Thermal correlation of the spin-½ XXZ model on the diamond lattice at T = 6

The infinite diamond lattice has sites A and B in each cell (x,y,z). The bonds are A–B, A–B(−1,0,0), A–B(0,−1,0), A–B(0,0,−1) and their translates, where a bare letter means cell 0. Each site has Pauli matrices X, Y, Z, and H is the sum of −XᵢXⱼ − YᵢYⱼ − (1/2) ZᵢZⱼ over bonds. Bound ⟨X₁X₂⟩, where spin 1 is on A and spin 2 is on B, in any equilibrium state at temperature T = 6 that has all of H's symmetries.

Bounds are rounded outwards (lower ones down, upper ones up), unless marked "about". Gaps come from the printed numbers.

In equilibrium no local operator a can lower the free energy, which gives the energy–entropy balance ⟨a†[H,a]⟩/T ≥ ⟨a†a⟩ ln(⟨a†a⟩/⟨aa†⟩). The right side is convex, and so at least its tangent (1 + t)⟨a†a⟩ − c⟨aa†⟩ whenever c ≥ eᵗ.

Number the nearby sites 3 = B(−1,0,0), 4 = B(0,−1,0), 5 = B(0,0,−1), 6 = A(1,0,0), 7 = A(0,1,0), 8 = A(0,0,1). Then [H, X₁] = 2iZ₁Y₂ − iY₁Z₂ + 2iZ₁Y₃ − iY₁Z₃ + 2iZ₁Y₄ − iY₁Z₄ + 2iZ₁Y₅ − iY₁Z₅ and [H, Z₁] = 2iY₁X₂ − 2iX₁Y₂ + 2iY₁X₃ − 2iX₁Y₃ + 2iY₁X₄ − 2iX₁Y₄ + 2iY₁X₅ − 2iX₁Y₅, and so on. Symmetry, with complex conjugation, reduces the averages needed below to m₁ = ⟨X₁X₂⟩, m₂ = ⟨Z₁Z₂⟩, m₃ = ⟨X₂X₃⟩ and m₄ = ⟨Z₂Z₃⟩. Each inequality is scaled to whole numbers.

For a lower bound:
a = X₁X₂ − Z₁Z₂ has ⟨a†a⟩ = 2 + 2m₁, ⟨aa†⟩ = 2 + 2m₁ and ⟨a†[H,a]⟩ = 36m₁ + 6m₂ + 24m₃, and with t = 0, c = 1 gives 6m₁ + m₂ + 4m₃ ≥ 0.
a = X₂ + X₁ − iY₁Z₂ − iZ₁Y₂ has ⟨a†a⟩ = 4 + 4m₂, ⟨aa†⟩ = 4 + 8m₁ − 4m₂ and ⟨a†[H,a]⟩ = −4 + 48m₁ + 8m₂ + 12m₄, and with t = 0, c = 1 gives −1 + 24m₁ − 10m₂ + 3m₄ ≥ 0.
a = Z₂ − iX₁Y₂ + iY₁X₂ − Z₁ has ⟨a†a⟩ = 4 − 8m₁ − 4m₂, ⟨aa†⟩ = 4 + 8m₁ − 4m₂ and ⟨a†[H,a]⟩ = −16 + 80m₁ + 28m₂ − 48m₃ − 12m₄, and with t = −1/8, c = 23/26 gives −205 + 2138m₁ + 361m₂ − 624m₃ − 156m₄ ≥ 0.
Added with weights 150, 50, 1, these make −255 + 4238m₁ + 11m₂ − 24m₃ − 6m₄ ≥ 0. As no m exceeds 1 in size, m₁ ≥ 107/2119, about 0.050.

For an upper bound:
a = X₁X₂ + Y₁Y₂ + Z₁Z₂ has ⟨a†a⟩ = 3 − 4m₁ − 2m₂, ⟨aa†⟩ = 3 − 4m₁ − 2m₂ and ⟨a†[H,a]⟩ = 48m₁ + 12m₂ − 48m₃ − 12m₄, and with t = 0, c = 1 gives 4m₁ + m₂ − 4m₃ − m₄ ≥ 0.
a = Z₂ + iX₁Y₂ − iY₁X₂ − Z₁ has ⟨a†a⟩ = 4 + 8m₁ − 4m₂, ⟨aa†⟩ = 4 − 8m₁ − 4m₂ and ⟨a†[H,a]⟩ = 16 + 80m₁ − 4m₂ + 48m₃ − 12m₄, and with t = 3/2, c = 9/2 gives 16 − 64m₁ − 13m₂ + 12m₃ − 3m₄ ≥ 0.
The positive operator (1 + Z₂Z₃)(1 + Z₁Z₃) gives 1 + 2m₂ + m₄ ≥ 0.
Added with weights 3, 1, 5, these make 21 − 52m₁ − m₄ ≥ 0. As no m exceeds 1 in size, m₁ ≤ 11/26, about 0.423.

Imposing this for every a on k connected sites, at 12 equally spaced t up to ±1.1, with stationarity and positive density matrices on k + 1 sites, is a semidefinite program. Gaps are relative to a 14-site cluster's uncertified 0.14.
k | shapes of k sites | unknown averages | m₁ ≥ | m₁ ≤ | gap | time
1 | 1 | 2 | −0.002 | 1.000 | 716% | 0.06 s
2 | 1 | 4 | 0.062 | 0.467 | 289% | 0.1 s
3 | 1 | 31 | 0.080 | 0.323 | 174% | 0.8 s
The short upper bound above beats the row k = 2, whose grid lacks its t = 0 and 3/2.

At k = 3, the range is [−0.628, 0.656] without the balance inequalities, [0.080, 0.644] with only the negative t, [0.071, 0.324] with only the positive t, and [0.077, 0.364] with four t up to ±0.9. Leaving out stationarity changes neither end by as much as 0.001. At other temperatures, with the t spaced to suit, it is [0.034, 0.049] at T = 24, [0.057, 0.120] at T = 12, [0.095, 0.613] at T = 3 and [0.091, 0.653] at T = 3/2.